⁶³Zn in the p3/2–f5/2–p1/2 shell model with a surface delta force, spin 1/2

⁶³Zn is modelled as two protons and five neutrons outside an inert ⁵⁶Ni core, in the finite basis of the orbits 1p3/2, 0f5/2 and 1p1/2 at ε = 0, 0.8 and 1.1 MeV. They interact only through the surface delta force −4πA δ(Ω₁₂), with all radial integrals set to 1 and A = 0.4 MeV for pairs of isospin 0 and 0.25 MeV for isospin 1. Bound E, the lowest of the 572 levels with spin I = 1/2.

Bounds are rounded outwards (lower ones down, upper ones up). Gaps come from the printed numbers, and each set of other percentages is rounded to sum to 100%, counting any unlisted rest.

Diagonal elements of the interaction V, in MeV:
p3/2–p3/2, J = 0…3: −0.50, −0.48, −0.10, −0.48
p3/2–f5/2, J = 1…4: −1.44, −0.57, −0.30, −0.57 (T = 0) and 0, −0.09, 0, −0.29 (T = 1)
p3/2–p1/2, J = 1, 2: −0.80, −0.48 (T = 0) and 0, −0.20 (T = 1)
f5/2–f5/2, J = 0…5: −0.75, −0.65, −0.17, −0.37, −0.07, −0.57
f5/2–p1/2, J = 2, 3: −0.32, −0.80 (T = 0) and −0.30, 0 (T = 1)
p1/2–p1/2, J = 0, 1: −0.25, −0.40
Between J = 0 pairs in p3/2, f5/2, p1/2, V ≈ [−0.50, −0.61, −0.35; −0.61, −0.75, −0.43; −0.35, −0.43, −0.25].

Average over all determinants of protons (p3/2)², neutrons (p3/2)⁴ (f5/2)¹. Pair counts times means of the unrounded V, isospin 0 then 1, are 5·(−0.4800) + 10·(−0.1667) for p3/2–p3/2 and 1·(−0.6000) + 5·(−0.1250) for p3/2–f5/2. With Σε = 0.8, this centroid, taken without regard to spin, is −4.49.

H is the sum over 21 pairs of V + (ε₁ + ε₂)/6, whose lowest eigenvalues, with their (J, T), are at least −2.210 (1, 0), −1.320 (0, 1), −1.237 (1, 0) and −1.182 (2, 0). So E ≥ 21·(−2.210) ≥ −46.41. By Sasaki's bound one pair state holds at most (7 − 1)/2 = 3 pairs, so filling the multiplets gives E ≥ 9·(−2.210) + 9·(−1.320) + 3·(−1.237) ≥ −35.49.

Minimizing ⟨H⟩ over two-body density matrices that obey necessary conditions gives a lower bound. Coupled to good angular momentum, the matrix has 63 entries, with ⟨I²⟩ = 3/4 and ⟨T²⟩ ≥ 15/4. D, Q and G require ⟨O†O⟩ ≥ 0 for O = aa, a†a† and a†a, and T1 and T2 require ⟨O†O + OO†⟩ ≥ 0 for a†a†a† and a†a†a, in blocks labelled by the rank and isospin of O. Where a row's optimum clearly violates a block not yet imposed, one is named. The last row gives up isospin averaging, to fix exactly Z = 2 valence protons.
conditions | blocks, largest size | E ≥ | gap | violated eigenvalue | time
D | 10, 5 | −22.36 | 482% | G(1, 0): −0.87 | 30 ms
DQ | 20, 5 | −22.36 | 482% | G(1, 0): −0.87 | 40 ms
DG | 22, 8 | −12.13 | 149% | T2(3/2, 1/2): −0.16 | 70 ms
DQG | 32, 8 | −12.13 | 149% | T2(3/2, 1/2): −0.16 | 90 ms
+T1 | 45, 22 | −12.13 | 149% | T2(3/2, 1/2): −0.16 | 0.2 s
+T2 | 60, 66 | −9.77 | 72% | – | 0.8 s
+sharp Z | 64, 130 | −8.62 | 35% | – | 12 s
From above, diagonalization (6,457 states, 0.8 s) gives −7.56. So −8.62 ≤ E ≤ −7.56 MeV, with the lower bound from the +sharp Z row, whose own certificate isn't printed. Gaps to that upper bound are shares of 3.07 MeV, the trial state's gain below the centroid.

In the trial state, the DQG certificate's squares make up its gap of 4.57 MeV (G 78%, D 22%). Of its 12 G blocks, these matter most. Listed, from unrounded values, are the lowest eigenvalue at the DQ optimum, the MeV lost if the block is dropped, its squares' value in the trial state, and the main transitions in its leading square.
block | eigenvalue | loss | value | transitions
(1, 0) | −0.87 | 1.9 | 0.40 | 42% f5/2→p3/2, 19% p3/2→f5/2, 17% p3/2→p3/2
(2, 1) | −0.14 | 0.84 | 1.25 | 27% f5/2→f5/2, 19% f5/2→p1/2, 15% f5/2→p3/2
(3, 0) | −0.60 | 0.54 | 0.53 | 36% f5/2→p3/2, 33% f5/2→f5/2, 16% p3/2→p3/2
(2, 0) | −0.86 | 0.26 | 0.37 | 30% f5/2→p3/2, 17% f5/2→p1/2, 17% p1/2→f5/2
(1, 1) | −0.27 | 0.24 | 0.95 | 30% f5/2→p3/2, 22% f5/2→f5/2, 22% p3/2→f5/2
(0, 1) | −0.21 | 0.0051 | 0.05 | 72% p1/2→p1/2, 21% f5/2→f5/2, 7% p3/2→p3/2

The orbits' occupations (uncertified), and the number of pairs in the fullest J = 0 isotriplet:
optimum | p3/2 | f5/2 | p1/2 | pairs
DQ | 3.14 | 2.96 | 0.90 | 5.97
DQG | 2.65 | 3.19 | 1.16 | 0.95
+T1 | 2.65 | 3.19 | 1.16 | 0.95
+T2 | 3.52 | 2.63 | 0.85 | 1.40
diagonalization | 3.90 | 2.14 | 0.96 | 1.23

The lowest level of each of these spins, with the same H, has these two lower bounds and upper bound:
I | DQG | +T2, proton number fixed exactly | E ≤
1/2 | −12.13 | −8.62 | −7.56
3/2 | −12.02 | −8.51 | −7.66
5/2 | −11.83 | −8.33 | −7.38
7/2 | −11.57 | −8.06 | −7.05
9/2 | −11.22 | −7.70 | −6.70
11/2 | −10.76 | −7.23 | −6.24
13/2 | −10.18 | −6.62 | −5.64
These figures can't order I = 1/2, 5/2, 7/2 or 9/2 against I = 3/2. Above the I = 3/2 level, I = 11/2 lies at 0.43 to 2.27 and I = 13/2 lies at 1.04 to 2.87 MeV.